He₆¹¹⁺ as a stretched octahedron: a lower bound from the local energy of a combination of Slater functions

An electron moves around these fixed nuclei, with positions (x, y, z) in bohr:
  1: charge 2 at (1.13, 0, 0)
  2: charge 2 at (0, 1.13, 0)
  3: charge 2 at (−1.13, 0, 0)
  4: charge 2 at (0, −1.13, 0)
  5: charge 2 at (0, 0, 1.76)
  6: charge 2 at (0, 0, −1.76)
E is the ground-state energy. In atomic units, without the constant repulsion between the nuclei, H = −∇²/2 + V, where V is the sum over the nuclei of −(charge)/(distance from the nucleus). Write Δ for ∇².
A variational calculation with many Gaussians gives E ≈ −8.192 (computed). The task is to prove a lower bound without a basis set.

Terms that are alike share a coefficient, and are written as sums:
  Σ is over all the nuclei
  Σ_A is over nuclei 1, 2, 3 and 4
  Σ_B is over nuclei 5 and 6
  Σ_K is over the pairs (1, 2), (1, 4), (2, 3) and (3, 4), 1.6 apart
  Σ_L is over the pairs (1, 5), (1, 6), (2, 5), (2, 6), (3, 5), (3, 6), (4, 5) and (4, 6), 2.1 apart
  Σ_M is over the pairs (1, 3) and (2, 4), 2.3 apart
  Σ_T is over the triples (1, 2, 3), (1, 4, 3), (2, 1, 4) and (2, 3, 4)
  Σ_U is over the triples (1, 2, 5), (1, 2, 6), (1, 4, 5), (1, 4, 6), (2, 3, 5), (2, 3, 6), (3, 4, 5) and (3, 4, 6)
Inside a sum, a, b and d are the electron's distances from the first, second and third nucleus. So |∇a| = 1 and Δa = 2/a, and c = ∇a·∇b is the cosine of the angle between the directions to the two nuclei. Also r² = x² + y² + z².

For a positive function P, which may have cusps but no kink across a surface, the local energy of φ = P is
  W = Hφ/φ = V − ΔP/(2P).
For any state ψ, integration by parts gives ⟨ψ|H − W|ψ⟩ = ∫|∇ψ − ψ∇φ/φ|²/2 ≥ 0, so E ≥ inf W (Barta's inequality). If P is a linear combination of fixed functions, W ≥ a given bound is one linear constraint on the coefficients for each point, so the best bound comes from linear programs, and needs no integrals. Only a few constraints are active. Adding a multiple of f to P changes W at the rate ((V − W)f − Δf/2)/P. The sum of these rates, weighted by the active constraints' Lagrange multipliers, is the rate at which the best bound starts to change, so it gives the coefficient's sign. The exception is an f that outgrows P far away, as a negative coefficient would then make P negative. Limits are for ε → 0⁺. Where W diverges, the constraint is that its leading coefficient is not negative, and the rates are those of that coefficient. The rates use the printed coefficients. Multipliers and optimized values are only computed. The multipliers add up to 1, apart from those where W diverges, and negligible ones are left out. “Proved” means that P > 0 and W ≥ the bound were verified for all configurations by interval arithmetic on boxes, with 1/r as a coordinate far away, and with each pole bounded through its coefficient. Proved bounds are rounded down, and the gaps and their percentages come from the bounds and E as printed.

Far away, W tends to −k²/2 if P falls off as exp(−kr), so the bound can only approach E if k ≤ √(−2E) ≈ 4.05. Start with equal orbitals on all the nuclei, P = Σ(exp(−3.6a)). At a nucleus, W has a pole with coefficient 3.6/P minus the charge. For one nucleus of each kind:
  nucleus 1: P ≈ 1.008, coefficient 1.571
  nucleus 5: P ≈ 1.002, coefficient 1.593
No pole is negative, and E ≥ −12.8 is proved, which leaves a gap of 4.6 to the computed E. W is lowest at (0, 0, 0), 1.1 from nuclei 1, 2, 3 and 4, which is constraint (1).

Each new term comes from a scan of simple ones, with exponents and constants sized from the variational calculation. Every candidate in turn is added, with all the coefficients roughly optimized, and is set aside if that fails or makes them very large. One of the rest is picked by how close its bound comes to the computed E, with a penalty for a long formula. The other candidates shown are sampled afterwards, favouring those that gain, but leaving out any that beat it or nearly tie. Pairs of the candidates shown are tried too, though some may be skipped. A pair is kept only if it looks clearly better than those tried that include the term picked and have no tiny coefficient. The search also tries dropping a term that it added earlier. These tries are reported only when they are adopted.

Round 1. About 80 candidates are tried for a term βf, including these:
  f = Σ_B(a² exp(−3.6a)), Δf = Σ_B((6 − 21.6a + 12.96a²) exp(−3.6a)). It outgrows P far away, so β ≥ 0.
  f = exp(−3.6√(2 + r²)), Δf = (12.96r²/(2 + r²) + 3.6r²/((2 + r²)√(2 + r²)) − 10.8/√(2 + r²)) exp(−3.6√(2 + r²)).
  f = Σ_L(a exp(−3.6b)), Δf = Σ_L((2/a − 7.2a/b + 12.96a − 7.2c) exp(−3.6b)). It outgrows P far away, so β ≥ 0.
  f = Σ_U(exp(−1.2a − 1.2b − 1.2d)).
  f = z² exp(−6√(0.5 + r²)), Δf = (2 + 36r²z²/(0.5 + r²) + 6r²z²/((0.5 + r²)√(0.5 + r²)) − 42z²/√(0.5 + r²)) exp(−6√(0.5 + r²)).
  f = Σ_M(ab exp(−1.8a − 1.8b)), Δf = Σ_M((2a/b + 2b/a − 3.6a(2 + c) − 3.6b(2 + c) + 2c + 6.48ab(1 + c)) exp(−1.8a − 1.8b)). It outgrows P far away, so β ≥ 0.
With all the coefficients optimized again:
  f | rate at (1) | best β | bound
  Σ_B(a² exp(−3.6a)) | 0.31 | 6.6 | −11.7
  exp(−3.6√(2 + r²)) | 0.61 | 120 | −9.4
  Σ_L(a exp(−3.6b)) | −0.42 | no gain (meaning under about 1% of what is left to gain)
  Σ_U(exp(−1.2a − 1.2b − 1.2d)) | 3.6 | 13 | −9.0
  z² exp(−6√(0.5 + r²)) | −0.20 | no gain
  Σ_M(ab exp(−1.8a − 1.8b)) | 3.5 | 5.9 | −9.6
Keep Σ_U(exp(−1.2a − 1.2b − 1.2d)), so that P = Σ(exp(−3.6a)) + β Σ_U(exp(−1.2a − 1.2b − 1.2d)).
With β = 13, E ≥ −9.03 is proved, which leaves a gap of 0.84.
At the optimum, the active constraints are:
  (1) (1.7, 0.4, 0), 0.70 from nucleus 1: multiplier 0.54
  (2) (0, 0, 0), 1.1 from nuclei 1, 2, 3 and 4: multiplier 0.46

Round 2. About 80 candidates are tried for a term γf, including these:
  f = Σ_L(ab exp(−3a − 3b)), Δf = Σ_L((2a/b + 2b/a − 6a(2 + c) − 6b(2 + c) + 2c + 18ab(1 + c)) exp(−3a − 3b)).
  f = Σ_L(b exp(−3.6a)), Δf = Σ_L((2/b − 7.2b/a + 12.96b − 7.2c) exp(−3.6a)). It outgrows P far away, so γ ≥ 0.
  f = Σ_A(a³ exp(−3.6a)), Δf = Σ_A((12a − 28.8a² + 12.96a³) exp(−3.6a)). It outgrows P far away, so γ ≥ 0.
  f = Σ_K((a + b)² exp(−1.8a − 1.8b)), Δf = Σ_K((4(a + b)/a − 3.6(a + b)²/a + 4(a + b)/b − 3.6(a + b)²/b + 4(1 + c) − 14.4(1 + c)(a + b) + 6.48(1 + c)(a + b)²) exp(−1.8a − 1.8b)). It outgrows P far away, so γ ≥ 0.
  f = Σ_T((a + b + d) exp(−1.2a − 1.2b − 1.2d)). It outgrows P far away, so γ ≥ 0.
  f = Σ_A(a exp(−3.6a)), Δf = Σ_A((2/a − 14.4 + 12.96a) exp(−3.6a)). It outgrows P far away, so γ ≥ 0.
  f = Σ_M(ab exp(−1.8a − 1.8b)). It outgrows P far away, so γ ≥ 0.
With all the coefficients optimized again:
  f | rates at (1), (2) | weighted sum | best γ | bound
  Σ_L(ab exp(−3a − 3b)) | −0.0022, −0.0052 | −0.0036 | −30 | −8.89
  Σ_L(b exp(−3.6a)) | 2.8, −1.0 | 1.1 | 0.37 | −8.91
  Σ_A(a³ exp(−3.6a)) | 0.60, 0.13 | 0.38 | 0.76 | −8.97
  Σ_K((a + b)² exp(−1.8a − 1.8b)) | 1.4, 0.33 | 0.91 | 0.68 | −8.83
  Σ_T((a + b + d) exp(−1.2a − 1.2b − 1.2d)) | 0.089, 0.44 | 0.25 | 2.6 | −8.65
  Σ_A(a exp(−3.6a)) | 1.1, −0.10 | 0.55 | 0.44 | −8.93
  Σ_M(ab exp(−1.8a − 1.8b)) | 0.054, 0.10 | 0.075 | 3.0 | −8.82
Keep Σ_T((a + b + d) exp(−1.2a − 1.2b − 1.2d)), so that P = Σ(exp(−3.6a)) + β Σ_U(exp(−1.2a − 1.2b − 1.2d)) + γ Σ_T((a + b + d) exp(−1.2a − 1.2b − 1.2d)).
With γ = 2 and β = 3.2, E ≥ −8.66 is proved, which leaves a gap of 0.47.
At the optimum, the active constraints are:
  (1) (1.5, 0, 0.5), 0.62 from nucleus 1: multiplier 0.8
  (2) (0.8, 0, 1.6), 0.82 from nucleus 5: multiplier 0.2

Round 3. So far k = 3.6. Try other values in P = Σ(exp(−ka)) + β Σ_U(exp(−ka/3 − kb/3 − kd/3)) + γ Σ_T((a + b + d) exp(−ka/3 − kb/3 − kd/3)), with k/3 rounded up to two digits, optimizing the coefficients for each:
  k = 2.9: −8.90
  k = 3.2: −8.68
  k = 3.5: −8.57
  k = 3.6: −8.65
  k = 3.8: −9.16
  k = 4: −9.84
Keep k = 3.5, so that P = Σ(exp(−3.5a)) + β Σ_U(exp(−1.2a − 1.2b − 1.2d)) + γ Σ_T((a + b + d) exp(−1.2a − 1.2b − 1.2d)).
With γ = 2 and β = 3.2, E ≥ −8.58 is proved, which leaves a gap of 0.39.
At the optimum, the active constraints are:
  (1) (1.38, 0, 0.54), 0.60 from nucleus 1: multiplier 0.9
  (2) (0, 0.7, 1.5), 0.75 from nucleus 5: multiplier 0.1

Round 4. About 80 candidates are tried for a term δf, including these:
  f = Σ_B(exp(−6a)), Δf = Σ_B((36 − 12/a) exp(−6a)).
  f = Σ_A(a exp(−3.5a)), Δf = Σ_A((2/a − 14 + 12.25a) exp(−3.5a)). It outgrows P far away, so δ ≥ 0.
  f = exp(−3.5√(0.5 + r²)), Δf = (12.25r²/(0.5 + r²) + 3.5r²/((0.5 + r²)√(0.5 + r²)) − 10.5/√(0.5 + r²)) exp(−3.5√(0.5 + r²)).
  f = exp(−3.5√(2 + r²)), Δf = (12.25r²/(2 + r²) + 3.5r²/((2 + r²)√(2 + r²)) − 10.5/√(2 + r²)) exp(−3.5√(2 + r²)).
  f = Σ_T(abd exp(−1.2a − 1.2b − 1.2d)).
With all the coefficients optimized again:
  f | rates at (1), (2) | weighted sum | best δ | bound
  Σ_B(exp(−6a)) | −0.00079, −0.58 | −0.059 | −0.34 | −8.57
  Σ_A(a exp(−3.5a)) | 0.80, −0.078 | 0.71 | 0.78 | −8.44
  exp(−3.5√(0.5 + r²)) | −0.025, −0.021 | −0.025 | −0.62 | −8.56
  exp(−3.5√(2 + r²)) | −0.0017, −0.0012 | −0.0017 | −25 | −8.54
  Σ_T(abd exp(−1.2a − 1.2b − 1.2d)) | 0.13, 0.16 | 0.13 | 0.16 | −8.56
Keep Σ_A(a exp(−3.5a)), so that P = Σ(exp(−3.5a)) + β Σ_U(exp(−1.2a − 1.2b − 1.2d)) + γ Σ_T((a + b + d) exp(−1.2a − 1.2b − 1.2d)) + δ Σ_A(a exp(−3.5a)).
With δ = 0.8, γ = 2.1 and β = 6.7, E ≥ −8.45 is proved, which leaves a gap of 0.26.
At the optimum, the active constraints are:
  (1) (0, 0.88, 1.85), 0.88 from nucleus 5: multiplier 0.47
  (2) (0, 0.81, 0), 0.32 from nucleus 2: multiplier 0.4
  (3) (0, 0, 0), 1.1 from nuclei 1, 2, 3 and 4: multiplier 0.13

Round 5. About 80 candidates are tried for a term ηf, including these:
  f = Σ_L((b² − a²) exp(−6b)), Δf = Σ_L((12a²/b − 36b − 36a² + 24ac + 36b²) exp(−6b)).
  f = Σ_A(a² exp(−6a)), Δf = Σ_A((6 − 36a + 36a²) exp(−6a)).
  f = Σ_L((a − b)² exp(−1.75a − 1.75b)), Δf = Σ_L((4(a − b)/a − 3.5(a − b)²/a − 4(a − b)/b − 3.5(a − b)²/b + 4(1 − c) + 6.125(1 + c)(a − b)²) exp(−1.75a − 1.75b)).
  f = exp(−6√(0.5 + r²)), Δf = (36r²/(0.5 + r²) + 6r²/((0.5 + r²)√(0.5 + r²)) − 18/√(0.5 + r²)) exp(−6√(0.5 + r²)).
With all the coefficients optimized again:
  f | rates at (1), (2), (3) | weighted sum | best η | bound
  Σ_L((b² − a²) exp(−6b)) | 7.5, −0.00087, −0.0014 | 3.5 | 0.019 | −8.410
  Σ_A(a² exp(−6a)) | −0.0039, 0.056, −0.029 | 0.017 | 1.4 | −8.423
  Σ_L((a − b)² exp(−1.75a − 1.75b)) | 0.20, 0.21, −0.10 | 0.17 | 0.85 | −8.365
  exp(−6√(0.5 + r²)) | −0.00023, −0.0094, 0.16 | 0.017 | 0.26 | −8.439
Keep Σ_L((a − b)² exp(−1.75a − 1.75b)), so that P = Σ(exp(−3.5a)) + β Σ_U(exp(−1.2a − 1.2b − 1.2d)) + γ Σ_T((a + b + d) exp(−1.2a − 1.2b − 1.2d)) + δ Σ_A(a exp(−3.5a)) + η Σ_L((a − b)² exp(−1.75a − 1.75b)).
With η = 0.8, δ = 0.7, γ = 2.9 and β = 8.2, E ≥ −8.37 is proved, which leaves a gap of 0.18.
At the optimum, the active constraints are:
  (1) (0, 1.1, 1.7), 1.1 from nucleus 5: multiplier 0.53
  (2) (0.29, 1.1, 0), 0.29 from nucleus 2: multiplier 0.23
  (3) (0, 0, 0), 1.1 from nuclei 1, 2, 3 and 4: multiplier 0.2
  (4) (0.86, 0, 0), 0.27 from nucleus 1: multiplier 0.04

Round 6. About 80 candidates are tried for a term ζf, including these:
  f = exp(−6√(0.5 + r²)).
  f = Σ_A(a² exp(−10a)), Δf = Σ_A((6 − 60a + 100a²) exp(−10a)).
  f = r² exp(−3.5√(2 + r²)), Δf = (6 + 12.25r⁴/(2 + r²) + 3.5r⁴/((2 + r²)√(2 + r²)) − 24.5r²/√(2 + r²)) exp(−3.5√(2 + r²)). It outgrows P far away, so ζ ≥ 0.
  f = Σ_L(exp(−3.5b)/(1 + a)), Δf = Σ_L((−7/(b(1 + a)) + 12.25/(1 + a) − 2/(a(1 + a)²) + 7c/(1 + a)² + 2/(1 + a)³) exp(−3.5b)).
  f = Σ_L(b exp(−3.5a)), Δf = Σ_L((2/b − 7b/a + 12.25b − 7c) exp(−3.5a)).
  f = Σ_B(a² exp(−3.5a)), Δf = Σ_B((6 − 21a + 12.25a²) exp(−3.5a)). It outgrows P far away, so ζ ≥ 0.
  f = r² exp(−3.5√(0.5 + r²)), Δf = (6 + 12.25r⁴/(0.5 + r²) + 3.5r⁴/((0.5 + r²)√(0.5 + r²)) − 24.5r²/√(0.5 + r²)) exp(−3.5√(0.5 + r²)). It outgrows P far away, so ζ ≥ 0.
With all the coefficients optimized again:
  f | rates at (1), (2), (3), (4) | weighted sum | best ζ | bound
  exp(−6√(0.5 + r²)) | −0.00025, −0.0032, 0.12, −0.0073 | 0.023 | 1.1 | −8.350
  Σ_A(a² exp(−10a)) | −0.000034, 0.053, −0.0012, 0.047 | 0.014 | 0.56 | −8.360
  r² exp(−3.5√(2 + r²)) | 0.013, −0.0042, −0.016, −0.0050 | 0.0025 | 3.2 | −8.361
  Σ_L(exp(−3.5b)/(1 + a)) | −0.20, −0.016, −0.029, −0.021 | −0.12 | −0.82 | −8.295
  Σ_L(b exp(−3.5a)) | −0.19, 2.2, −0.86, 0.55 | 0.26 | 0.042 | −8.362
  Σ_B(a² exp(−3.5a)) | 0.78, −0.027, −0.020, −0.033 | 0.40 | 0.89 | −8.317
  r² exp(−3.5√(0.5 + r²)) | 0.024, −0.024, −0.19, −0.024 | −0.032 | no gain
Keep Σ_L(exp(−3.5b)/(1 + a)), so that P = Σ(exp(−3.5a)) + β Σ_U(exp(−1.2a − 1.2b − 1.2d)) + γ Σ_T((a + b + d) exp(−1.2a − 1.2b − 1.2d)) + δ Σ_A(a exp(−3.5a)) + η Σ_L((a − b)² exp(−1.75a − 1.75b)) + ζ Σ_L(exp(−3.5b)/(1 + a)).
With ζ = −0.82, η = 1.15, δ = 0.75, γ = 3.27 and β = 7.4, E ≥ −8.298 is proved, which leaves a gap of 0.11.
At the optimum, the active constraints are:
  (1) (0.8, 0, 0), 0.33 from nucleus 1: multiplier 0.46
  (2) (1.1, 0, 1.3), 1.2 from nucleus 5: multiplier 0.3
  (3) (0, 0, 0), 1.1 from nuclei 1, 2, 3 and 4: multiplier 0.19
  (4) (1.1, 0.32, 0.01), 0.32 from nucleus 1: multiplier 0.05
  (5) (ε, 0, 1.76), on nucleus 5: the coefficient of 1/ε in W, multiplier 0.025
  (6) (1.13 + ε, 0, 0), on nucleus 1: the coefficient of 1/ε in W, multiplier 0.025

Round 7. About 80 candidates are tried for a term κf, including these:
  f = Σ_L(exp(−1.75a − 1.75b)/(a + b)), Δf = Σ_L((−3.5/(a(a + b)) − 3.5/(b(a + b)) + 6.125(1 + c)/(a + b) − 2/(a(a + b)²) − 2/(b(a + b)²) + 7(1 + c)/(a + b)² + 4(1 + c)/(a + b)³) exp(−1.75a − 1.75b)).
  f = Σ_K((a − b)² exp(−1.75a − 1.75b)), Δf = Σ_K((4(a − b)/a − 3.5(a − b)²/a − 4(a − b)/b − 3.5(a − b)²/b + 4(1 − c) + 6.125(1 + c)(a − b)²) exp(−1.75a − 1.75b)).
  f = exp(−3.5√(0.5 + r²)).
  f = Σ_M(exp(−1.75a − 1.75b)/(a + b)), Δf = Σ_M((−3.5/(a(a + b)) − 3.5/(b(a + b)) + 6.125(1 + c)/(a + b) − 2/(a(a + b)²) − 2/(b(a + b)²) + 7(1 + c)/(a + b)² + 4(1 + c)/(a + b)³) exp(−1.75a − 1.75b)).
  f = exp(−3.5√(2 + r²)).
With all the coefficients optimized again:
  f | best κ | bound
  Σ_L(exp(−1.75a − 1.75b)/(a + b)) | 1.2 | −8.292
  Σ_K((a − b)² exp(−1.75a − 1.75b)) | 0.43 | −8.273
  exp(−3.5√(0.5 + r²)) | 0.10 | −8.292
  Σ_M(exp(−1.75a − 1.75b)/(a + b)) | 2.3 | −8.276
  exp(−3.5√(2 + r²)) | no gain
Keep Σ_K((a − b)² exp(−1.75a − 1.75b)), so that P = Σ(exp(−3.5a)) + β Σ_U(exp(−1.2a − 1.2b − 1.2d)) + γ Σ_T((a + b + d) exp(−1.2a − 1.2b − 1.2d)) + δ Σ_A(a exp(−3.5a)) + η Σ_L((a − b)² exp(−1.75a − 1.75b)) + ζ Σ_L(exp(−3.5b)/(1 + a)) + κ Σ_K((a − b)² exp(−1.75a − 1.75b)).
With κ = 0.4, ζ = −0.78, η = 0.9, δ = 0.79, γ = 3.6 and β = 7.13, E ≥ −8.275 is proved, which leaves a gap of 0.083.

So far, P = Σ(exp(−3.5a)) + 7.13 Σ_U(exp(−1.2a − 1.2b − 1.2d)) + 3.6 Σ_T((a + b + d) exp(−1.2a − 1.2b − 1.2d)) + 0.79 Σ_A(a exp(−3.5a)) + 0.9 Σ_L((a − b)² exp(−1.75a − 1.75b)) − 0.78 Σ_L(exp(−3.5b)/(1 + a)) + 0.4 Σ_K((a − b)² exp(−1.75a − 1.75b))
gives E ≥ −8.275. The gap is 1.0% of the binding energy, −E.

The search went further. Those steps are left out, as each gained little or was not proved, but they did lead to a better bound. The best one proved is E ≥ −8.265, which leaves a gap of 0.073, and comes from
  P = Σ(exp(−3.5a)) + 7.96 Σ_U(exp(−1.2a − 1.2b − 1.2d)) + 3.97 Σ_T((a + b + d) exp(−1.2a − 1.2b − 1.2d)) + 0.68 Σ_A(a exp(−3.5a)) + Σ_L((a − b)² exp(−1.75a − 1.75b)) − 0.78 Σ_L(exp(−3.5b)/(1 + a)) + 0.8 Σ_K((a − b)² exp(−1.75a − 1.75b)) − 2 Σ_L(exp(−3.5a − 1.75b)).